Temple's bound with a proved gap for a 12-site piece of the triangular lattice in the Hubbard model

The sites, with one orbital each, lie on a triangular grid:

 1   2   3       4   5   6
   7   8   9  10      11  12

The 17 nearest-neighbour bonds are 1–2–3, 4–5–6, 7–8–9–10, 11–12, 1–7, 2–7, 2–8, 3–8, 3–9, 4–10, 5–11, 6–11 and 6–12. The Hamiltonian is H = −t Σ hᵢⱼ + U Σ nᵢ↑nᵢ↓, where hᵢⱼ = Σσ (c†ᵢσ cⱼσ + h.c.) hops along a bond. Here t = −1 and U = 3, so energies are in units of |t|.

With four electrons and total spin 0, this finite lattice model has 1,716 multiplets, with energies E₀ ≤ E₁ ≤ …. We bound E₀ from both sides, using only products of the Hamiltonian with vectors.

Bounds are rounded outwards: lower ones (including Temple's ρ) down, and upper ones (the mean energies) up. Differences and percentages come from the printed numbers.

Temple's inequality says that a state with mean energy m and variance σ² gives E₀ ≥ m − σ²/(ρ − m), provided that m < ρ ≤ E₁. It follows from ⟨(H − E₀)(H − ρ)⟩ ≥ 0. A Ritz value for E₁ is an upper bound, so it can't serve as ρ. But the repulsion is positive, so no level Eⱼ falls as U grows, and at U = 0 all are known. The one-electron levels are −2.0460, −1.7863, −1.5943, −1.1951, −1, −0.5913, −0.4545, 0.1511, 1.0183, 1.6271, 2.6570 and 3.2140. Listing their occupations from the lowest up, the free singlets begin:

level | occupations | energy
E₀ | 22 | −7.6646
E₁ | 211 | −7.4726
E₂ | 202 | −7.2806
E₃ | 121 | −7.2129
E₄ | 2101 | −7.0734
E₅ | 112 | −7.0209
E₆ | 2011 | −6.8814
E₇ | 21001 | −6.8783
E₈ | 1201 | −6.8137
E₉ | 022 | −6.7612
E₁₀ | 20101 | −6.6863
E₁₁–E₁₂ | 1111 | −6.6217
E₁₃ | 12001 | −6.6186
E₁₄ | 2002 | −6.4822
E₁₅ | 210001 | −6.4696
E₁₆ | 1021 | −6.4297

The free E₁ gives ρ = −7.473, but at U = 3 the best trial state has m = −6.992887, which is above it. So start from E₁₆ ≥ −6.430 and raise U in steps, with the start and the steps planned from the numerical low spectrum up to the final U. Eⱼ ≥ x means that at most j levels lie below x, so finding i of them in a window under x leaves at most j − i below the window, there and at all larger U. Residuals verify each value to 10⁻⁴ (0.09 s in all, without the planning).

U | known | eigenvalues found below that | conclusion
0.05 | E₁₆ ≥ −6.430 | −6.4446, −6.4591 | E₁₄ ≥ −6.460
0.4 | E₁₄ ≥ −6.460 | −6.4670, −6.4908, −6.4953, −6.5764, −6.6156, −6.6420 | E₈ ≥ −6.643
0.65 | E₈ ≥ −6.643 | −6.6560, −6.6907, −6.7084 | E₅ ≥ −6.709
1.05 | E₅ ≥ −6.709 | −6.7182 | E₄ ≥ −6.719
1.6 | E₄ ≥ −6.719 | −6.7314 | E₃ ≥ −6.732
1.85 | E₃ ≥ −6.732 | −6.7437 | E₂ ≥ −6.744
3 | E₂ ≥ −6.744 | −6.90392 | E₁ ≥ −6.905

So ρ = −6.905 is valid at U = 3, whereas such a chain from E₁₁ or E₁₄ is estimated to end near −7.00 or −6.99. The trial states are Lanczos vectors grown from the free ground singlet, which has Σ⟨nᵢ↑nᵢ↓⟩ = 0.0128 + 0.0425 + 0.0047 + 0.0452 + 0.1253 + 2×0.0129 + 0.0011 + 0.0450 + 0.0762 + 0.0263 + 0.0181 = 0.4230, and so m ≈ −7.6646 + 3×0.4230. The tridiagonal matrix begins with −6.40, 0.16, 1.14, 5.44, 3.43 on its diagonal and 1.70, 3.24, 5.12, 5.43 beside it. Lehmann's bound is Temple's for the vector of the same Krylov space that makes it highest. Widths are shares of the 0.598 that m gains in all.

Lanczos steps | m ≥ E₀ | σ² | ρ − m | Temple | width | Lehmann | width
0 | −6.395 | 2.90 | −0.510 | no bound | – | no bound | –
1 | −6.811 | 0.593 | −0.094 | no bound | – | no bound | –
2 | −6.899 | 0.340 | −0.006 | no bound | – | no bound | –
3 | −6.939 | 0.134 | 0.034 | −10.9 | 662% | −9.78 | 475%
4 | −6.9584 | 0.0704 | 0.0534 | −8.28 | 221% | −7.74 | 131%
6 | −6.975 | 0.0269 | 0.070 | −7.36 | 64% | −7.15 | 29%
8 | −6.981 | 0.0113 | 0.076 | −7.13 | 25% | −7.036 | 9.2%
10 | −6.9849 | 0.00525 | 0.0799 | −7.051 | 11% | −7.007 | 3.7%
12 | −6.986 | 0.00366 | 0.081 | −7.032 | 7.7% | −6.998 | 2.0%
15 | −6.9890 | 0.00314 | 0.0840 | −7.027 | 6.4% | −6.9939 | 0.82%
20 | −6.99218 | 0.00198 | 0.08718 | −7.015 | 3.8% | −6.99298 | 0.13%
25 | −6.992857 | 0.000088 | 0.087857 | −6.9939 | 0.17% | −6.992927 | 0.012%
30 | −6.992887 | 0.00000635 | 0.087887 | −6.992960 | 0.012% | −6.992903 | 0.0027%

Taking E₀ ≈ −6.992887, after 10 steps the upper bound is off by 0.0080 and Temple's by 0.058. The inequality allows the admixed states to sit at ρ, 0.0879 above E₀, while their typical excitation energy σ²/(m − E₀) is 0.00525/0.0080 ≈ 0.66. Temple's last bound is −6.992960, and Lehmann's best gives −6.992903 ≤ E₀ ≤ −6.992887. This singlet is nondegenerate, with the next at least 0.087887 higher.